Cutting a C₁₆H₁₂ hydrocarbon with three hexagons into fragments: lower bounds in the Hubbard model

The molecule is C₁₆H₁₂, with the SMILES C=C1C=CC2=C3C=CC(=C)C=C3C=CC2=C1. Its 16 carbons, numbered in that order, have one π orbital each, and the 18 bonds are 1–2–…–10, 11–12–13–14–15–16, 2–16, 5–15, 6–12 and 9–11. The Hamiltonian is H = −t Σ hᵢⱼ + U Σ nᵢ↑nᵢ↓, where hᵢⱼ = Σσ (c†ᵢσ cⱼσ + h.c.) hops along a bond. Here t = 1 and U = 8, so energies are in units of t.

We bound E₀, the lowest energy of this finite lattice model with 16 π electrons, using interacting pieces of at most six atoms.

Bounds are rounded outwards (lower ones down, upper ones up, after a tiny safety margin that can shift even round values). Gaps and percentages come from the printed numbers.

From above, the best determinant found, which breaks spin symmetry with |n↑ − n↓| up to 0.97, gives −4.401 and a matrix-product state of bond dimension 200 gives E₀ ≤ −5.626, with a hopping energy of −10.7. For a lower bound, put xᵢ = nᵢ − 1 and qᵢ = xᵢ²/2. Since Σxᵢ = 0, the on-site terms equal 8Σqᵢ. If H is cut into pieces, E₀ is at least the sum of their lowest eigenvalues, each taken over all electron numbers N and spins S (Anderson's bound).

Start with the stars (an atom and its neighbours). A piece that lies inside a larger one is dropped. Each term is shared equally among those of the 14 pieces that contain it. Like pieces share a row.

piece | how many | N, S | energy ≥
−h₁₂ − (1/2)(h₂₃ + h₂,₁₆) + 8q₁ + (8/3)(q₂ + q₃ + q₁₆) | 2 | 4, 1 | −0.9052
−(1/2)(h₂₃ + h₃₄) + (8/3)(q₂ + q₃ + q₄) | 2 | 3, 1/2 | −0.4988
−(1/2)(h₂,₁₆ + h₁₅,₁₆) + (8/3)(q₂ + q₁₆) + 2q₁₅ | 6 | 3, 1/2 | −0.5282
−(1/2)(h₄₅ + h₅₆ + h₅,₁₅) + (8/3)q₄ + 2(q₅ + q₆ + q₁₅) | 2 | 4, 1 | −0.7844
−(1/2)(h₅,₁₅ + h₁₄,₁₅ + h₁₅,₁₆) + 2(q₅ + q₁₅) + (8/3)(q₁₄ + q₁₆) | 2 | 4, 1 | −0.7546

So E₀ ≥ −2×0.9052 − 2×0.4988 − 6×0.5282 − 2×0.7844 − 2×0.7546 = −9.0552. The pieces' ground states disagree: ⟨h₂₃⟩ is 0.59 in {1, 2, 3, 16} but 0.89 in {2, 3, 4} (the symmetry-averaged trial state has 0.50), and ⟨q₅⟩ is 0.050 in {3, 4, 5} but 0.115 in {4, 5, 6, 15} (the trial state has 0.049). Moving a little of a term to the piece where it contributes the higher energy raises the sum.

The next table tunes the shares, then adds a free-electron piece that spans the whole graph (its minimum is −Σ|one-electron levels|), and then lets overlapping pieces trade terms Sᵢ·Sⱼ, xᵢxⱼ and longer hops that cancel in the sum. A linking piece is a bond that those rings miss, with its neighbours if that makes at most six.

pieces | how many | atoms in each | equal | tuned | free piece | trades | gap/hopping energy | seconds
bonds | 18 | 2 | −16.40 | −16.17 | −14.64 | −14.64 | 84% | 1.2
stars | 14 | 3–4 | −9.06 | −7.03 | −7.03 | −6.96 | 12% | 2.1
connected triples | 26 | 3 | −10.25 | −8.62 | −8.62 | −8.54 | 27% | 3.2
hexagons with linking pieces | 5 | 4–6 | −8.12 | −7.35 | −7.35 | −7.24 | 15% | 6.7
connected sets of four | 41 | 4 | −9.72 | −6.86 | −6.86 | −6.55 | 8.6% | 17
bonds with all their neighbours | 16 | 4–6 | −8.49 | −6.41 | −6.41 | −6.23 | 5.6% | 29

For the bonds with all their neighbours, the three steps remove 73%, 0% and 6% of the equal shares' gap. The stars end above the hexagons with linking pieces, although the latter have up to six atoms.

Here is a whole certificate on the bonds with all their neighbours, with the shares from the column “tuned” rounded. Copies are images under the twofold symmetry of H. A piece's slack is its mean in the symmetry-averaged trial state less its bound.

piece | copies | N, S | energy ≥ | slack
−0.51h₁₂ − 0.71h₂₃ − 0.32h₂,₁₆ − 0.44h₃₄ + 4.03q₁ + 4.23q₂ + 6.73q₃ + 0.17q₄ + 0.23q₁₆ | 2 | 5, 1/2 | −0.695 | 0.052
−0.49h₁₂ − 0.29h₂₃ − 0.64h₂,₁₆ − 0.31h₁₅,₁₆ + 3.97q₁ + 3.79q₂ + 0.37q₃ − 0.14q₁₅ + 5.49q₁₆ | 2 | 5, 1/2 | −0.604 | 0.053
−0.01h₃₄ + 0.07q₃ + 0.06q₄ | 2 | 2, 0 | −0.006 | 0.004
−0.04h₂,₁₆ − 0.06(h₅,₁₅ + h₁₄,₁₅) − 0.12h₁₅,₁₆ − 0.02q₂ + 0.06q₅ + 0.08q₁₄ + 0.85q₁₅ + 0.87q₁₆ | 2 | 4, 1 or 6, 1 | −0.103 | 0.019
−0.55h₃₄ − 0.93h₄₅ − 0.43h₅₆ − 0.4h₅,₁₅ + 0.83q₃ + 7.68q₄ + 6.43q₅ + 0.42q₆ + 0.1q₁₅ | 2 | 5, 1/2 | −0.837 | 0.132
−0.04(h₄₅ + h₅,₁₅ + h₆₇ + h₆,₁₂) − 0.08h₅₆ + 0.05(q₄ + q₇) + 0.59(q₅ + q₆) + 0.01(q₁₂ + q₁₅) | 1 | 6, 0 | −0.089 | 0.019
−0.03(h₄₅ + h₅₆) − 0.08h₅,₁₅ − 0.04h₁₄,₁₅ − 0.05h₁₅,₁₆ + 0.04(q₄ + q₁₄) + 0.58q₅ + 0.64q₁₅ + 0.1q₁₆ | 2 | 6, 0 | −0.077 | 0.014
−0.42h₅,₁₅ − 0.5h₁₃,₁₄ − 0.9h₁₄,₁₅ − 0.52h₁₅,₁₆ − 0.08q₅ + 0.63q₁₃ + 7.23q₁₄ + 6.54q₁₅ + 1.31q₁₆ | 2 | 5, 1/2 | −0.844 | 0.112
0.02(q₁₃ + q₁₄) | 1 | 2, 0 or 2, 1 | −0.001 | 0.003

So E₀ ≥ −2×0.695 − 2×0.604 − 2×0.006 − 2×0.103 − 2×0.837 − 0.089 − 2×0.077 − 2×0.844 − 0.001 = −6.422. The slacks of all copies add up to 0.794, which is this certificate's gap up to rounding, and 33% of that lies in the piece on {3, 4, 5, 6, 15} and its image. The best entry in the table of all the cuts gives −6.23 ≤ E₀ ≤ −5.626.